Six strictly correlated electrons in a Gaussian dot

In the continuous plane, six electrons have a density ρ ∝ exp(−r²). Pairs at distance d repel with w = 1/√(d² + 0.25). V is the least mean repulsion of any plan, a joint distribution of the 6 positions with density ρ.

Bounds on V are rounded outwards (lower ones down, upper ones up), and percentages come from the printed numbers unless stated otherwise.

A first bound uses only ∫r²ρ = 6·1 = 6. As Σ_{i<j} d² = 6Σ|r_i|² − |Σr_i|², the mean d² of the 15 pairs is at most (2/5)·6 = 2.4, and since w is falling and convex in d², V is at least 15 times w at that d²: V ≥ 9.2.

Upper bounds. The mean number N(r) within r is 1, 2, … at r = 0.427, 0.637, 0.833, 1.05, 1.34. Cut ρ into 2400 thin annuli of equal weight, deal them into 400 equally likely configurations, optimize each one's angles and rotate it at random. Placing electrons at N(r) = t, 1 + t, 2 + t, … for 0 < t < 1 gives V ≤ 10.9932, the zigzag t, 2 − t, 2 + t, 4 − t, 4 + t, … gives 10.9426, and annealing the deal gives 10.9299 (6 s).

Lower bounds. Suppose w ≥ g = u(r) + u(r′) + Σ_{l≤L} K_l(r, r′) cos lθ at all radii and mutual angles θ, where each kernel K_l is positive semidefinite. Summed over all pairs and self-pairs, its term is a sum of squared multipole moments, which average at least those of ρ (zero for l > 0). So V ≥ 5∫ρu + ½∬ρρK₀ − ½Σ∫ρK_l(r, r). A semidefinite program finds g in 18 radial splines, and interval arithmetic checks it everywhere, lowering it slightly where needed. Gaps to the best plan are relative to its repulsion:
L | unknowns | V ≥ | gap | time | g at r = r′ = 0.83
0 | 171 | 8.9334 | 18% | 4 s | 0.577
1 | 342 | 10.5770 | 3.2% | 6 s | 0.775 + 0.253 cos θ
2 | 513 | 10.8895 | 0.37% | 8 s | 0.857 + 0.355 cos θ + 0.075 cos 2θ
3 | 684 | 10.9195 | 0.095% | 10 s | 0.892 + 0.406 cos θ + 0.111 cos 2θ + 0.020 cos 3θ
4 | 855 | 10.9196 | 0.094% | 16 s | 0.892 + 0.406 cos θ + 0.111 cos 2θ + 0.020 cos 3θ
Terms of g under 0.0005 in size are left out.

So 10.9196 ≤ V ≤ 10.9299. What follows is uncertified. In the best plan, multipole fluctuations account for 18% of the unrounded gap (l = 0), 14% (l = 1), 8% (l = 2) and 6% (l = 3). The rest is any other l, w − g on the plan's pairs, and discretization.

The bound's derivative approximates the Kantorovich potential v = δV/δρ; a trap −v would balance the repulsion. The last three columns are averages over the best plan, for an electron at r and for the count within r:
r | N(r) | ρ | v − v(1.8) | outward force | distance to nearest neighbour | count's variance
0.18 | 0.19 | 1.8 | 2.68 | 0.65 | 0.80 | 0.16
0.32 | 0.58 | 1.7 | 2.55 | 1.2 | 0.78 | 0.24
0.46 | 1.14 | 1.5 | 2.36 | 1.6 | 0.80 | 0.16
0.57 | 1.66 | 1.4 | 2.17 | 1.8 | 0.82 | 0.47
0.68 | 2.22 | 1.2 | 1.95 | 2.0 | 0.82 | 0.67
0.78 | 2.73 | 1.0 | 1.75 | 2.1 | 0.86 | 0.45
0.89 | 3.28 | 0.86 | 1.52 | 2.1 | 0.89 | 0.40
1 | 3.79 | 0.70 | 1.29 | 2.0 | 0.90 | 0.61
1.1 | 4.21 | 0.57 | 1.09 | 1.9 | 0.96 | 0.63
1.3 | 4.89 | 0.35 | 0.723 | 1.7 | 1.1 | 0.26
1.5 | 5.37 | 0.20 | 0.402 | 1.5 | 1.2 | 0.23
1.8 | 5.77 | 0.075 | 0 | 1.2 | 1.4 | 0.18

How closely the rounded series for g follow w at r = r′ = 0.83 (rounded and not yet lowered, they can slightly exceed it):
θ | w | L = 1 | L = 2 | L = 4
15° | 1.835 | 1.019 | 1.265 | 1.394
30° | 1.517 | 0.994 | 1.202 | 1.299
45° | 1.237 | 0.954 | 1.108 | 1.165
60° | 1.032 | 0.902 | 0.997 | 1.020
75° | 0.887 | 0.840 | 0.884 | 0.887
90° | 0.784 | 0.775 | 0.782 | 0.781
105° | 0.710 | 0.710 | 0.700 | 0.705
120° | 0.657 | 0.649 | 0.642 | 0.654
150° | 0.595 | 0.556 | 0.587 | 0.596
180° | 0.577 | 0.522 | 0.577 | 0.577

Each program's dual is a relaxed pair distribution. In any plan 6 + 2⟨Σ_{i<j} cos lθ⟩ is a mean square, but these distributions need to keep it nonnegative only for l ≤ L:
l | L = 1 | L = 2 | L = 4 | plan
1 | 0.4 | 0.2 | 0.2 | 0.2
2 | −17 | 1.3 | 1.6 | 1.6
3 | 21 | −11 | 0.4 | 0.2
4 | 20 | 25 | 7 | 7
5 | −9 | 1.7 | 10 | 6
6 | 1.6 | 8 | 6 | 12

Some of the plan's configurations, as radii and angles from the outermost, with their repulsion before rounding:
1.2 at 0°, 1.0 at 77°, 0.95 at 219°, 0.77 at 149°, 0.77 at 289°, 0.13 at 32°: repulsion 11.5
2.0 at 0°, 1.0 at 134°, 1.0 at 230°, 0.66 at 53°, 0.63 at 311°, 0.23 at 179°: repulsion 10.7
1.7 at 0°, 1.2 at 140°, 1.0 at 240°, 0.67 at 62°, 0.54 at 317°, 0.30 at 178°: repulsion 10.8
1.5 at 0°, 1.3 at 147°, 0.98 at 249°, 0.69 at 70°, 0.46 at 325°, 0.35 at 178°: repulsion 10.9
1.4 at 0°, 1.2 at 125°, 1.2 at 235°, 0.54 at 57°, 0.53 at 303°, 0.40 at 180°: repulsion 10.9